Quantum energy of a crystal with the three-sublattice triangular structure at T = 1/4

An infinite planar crystal has lattice vectors (1, 1) and (−1, 2) along two unit axes at 60°, with A of mass 2 at (0, 0), B of mass 1 at (1, 0) and C of mass 6 at (2, 0). Each pair along a unit vector n has energy ½κ(n·(u − u′))² in its in-plane displacements, with κ = 2 at distance 1 and κ = 1 at distance √3. With ħ and Boltzmann's constant 1, bound W, the excess of the quantum over the classical mean energy per mode.

Bounds are rounded outwards (lower ones down, upper ones up), and the gaps between them come from the printed numbers.

W is the mean of g = T(y coth y − 1), y = 2√x, over the eigenvalues x = ω² of D, the matrix of force constants with each row divided by the mass of its site. As a sum of 2Tx/(x + ν²) over Matsubara frequencies ν, g(x) has derivatives of alternating sign. Since (a − b)² ≤ 2a² + 2b² for each spring, x is at most twice the highest ω² of one atom with the rest clamped, so x ≤ 18.

Site A has three springs of 2 to mass 6, three springs of 2 to mass 1 and six springs of 1 to mass 2, so its own block of D has eigenvalues 9/2, 9/2 and it adds to tr D² 2×(9/2)² + 3×1/3 + 3×2 + 6×1/4 = 49.
Site B has three springs of 2 to mass 6, three springs of 2 to mass 2 and six springs of 1 to mass 1, so its own block of D has eigenvalues 9, 9 and it adds to tr D² 2×9² + 3×2/3 + 3×2 + 6×1 = 176.
Site C has three springs of 2 to mass 2, three springs of 2 to mass 1 and six springs of 1 to mass 6, so its own block of D has eigenvalues 3/2, 3/2 and it adds to tr D² 2×(3/2)² + 3×1/3 + 3×2/3 + 6×1/36 = 23/3.

For k = 0, 1, …, the moments mₖ = ⟨xᵏ⟩ begin 1, 5, 349/9, 76741/216, 3027335/864, 186338375/5184. The means of (18 − x)xᵏ begin 13, 461/9, 74027/216, 2498017/864, 140613805/5184.

A Gauss, Radau or Lobatto rule replaces the spectrum by a few weighted nodes with the same moments up to order K, fixing none, one or both ends of x's range as nodes. The others are the roots of a polynomial that is orthogonal under the weight which vanishes at those ends. The rule integrates a Hermite interpolant of g, whose remainder has one sign, so rules with a node at 0 give lower bounds and the others upper bounds.
K = 1: Lobatto gives (13/18) g(0) + (5/18) g(18), so W ≥ 0.519.
   Gauss gives g(5), so W ≤ 0.869.
K = 2: Radau gives (124/349) g(0) + (225/349) g(349/45), so W ≥ 0.736.
   Radau gives 0.9246 g(461/117) + (124/1645) g(18) ≈ 0.6872 + 0.1411, so W ≤ 0.829.
K = 3: Lobatto gives 0.2969 g(0) + 0.6769 g(6.691) + 0.02615 g(18) ≈ 0 + 0.706 + 0.049, so W ≥ 0.755.
   Gauss, from the roots of 8928x² − 104583x + 176707, gives 0.6125 g(2.048) + 0.3875 g(9.667) ≈ 0.288 + 0.506, so W ≤ 0.794.
K = 4: Radau, from the roots of x² − 13.723x + 35.374, gives 0.1565 g(0) + 0.5369 g(3.440) + 0.3066 g(10.28) ≈ 0 + 0.364 + 0.415, so W ≥ 0.779.
   Radau, from the roots of x² − 10.9363x + 16.7282, gives 0.57152 g(1.839) + 0.42275 g(9.098) + 0.0057288 g(18) ≈ 0.248 + 0.532 + 0.011, so W ≤ 0.791.

Gaps are relative to the last row's midpoint, W ≈ 0.785, and some odd K are skipped.
K | W ≥ | W ≤ | gap/W
5 | 0.7813 | 0.7866 | 0.68%
6 | 0.7842 | 0.7861 | 0.24%
7 | 0.78455 | 0.78544 | 0.11%
8 | 0.78509 | 0.78538 | 0.037%
10 | 0.785194 | 0.785244 | 0.0064%
12 | 0.7852117 | 0.7852208 | 0.0012%
14 | 0.7852148 | 0.7852163 | 0.00019%
15 | 0.78521506 | 0.78521574 | 8.7×10⁻⁵%
These rules and 18 exact moments took 0.5 s. The Wigner–Kirkwood series begins 5/3 − 1396/405 + 43852/3645 − 1210934/25515 ≈ −37.21, with growing terms. At K = 8, knowing only x ≤ 36 gives W ≤ 0.78541, and having no ceiling W ≤ 0.78544, which multiply the gap by 1.1 and 1.2.

Taking diagonal elements on C alone, with moments 1, 3/2, 23/6, 5383/288, 80749/576, 8601557/6912, …, bounds its kinetic energy per coordinate: 0.29876126 ≤ ⟨p²/2m⟩ ≤ 0.29876141, where classically it is 1/8.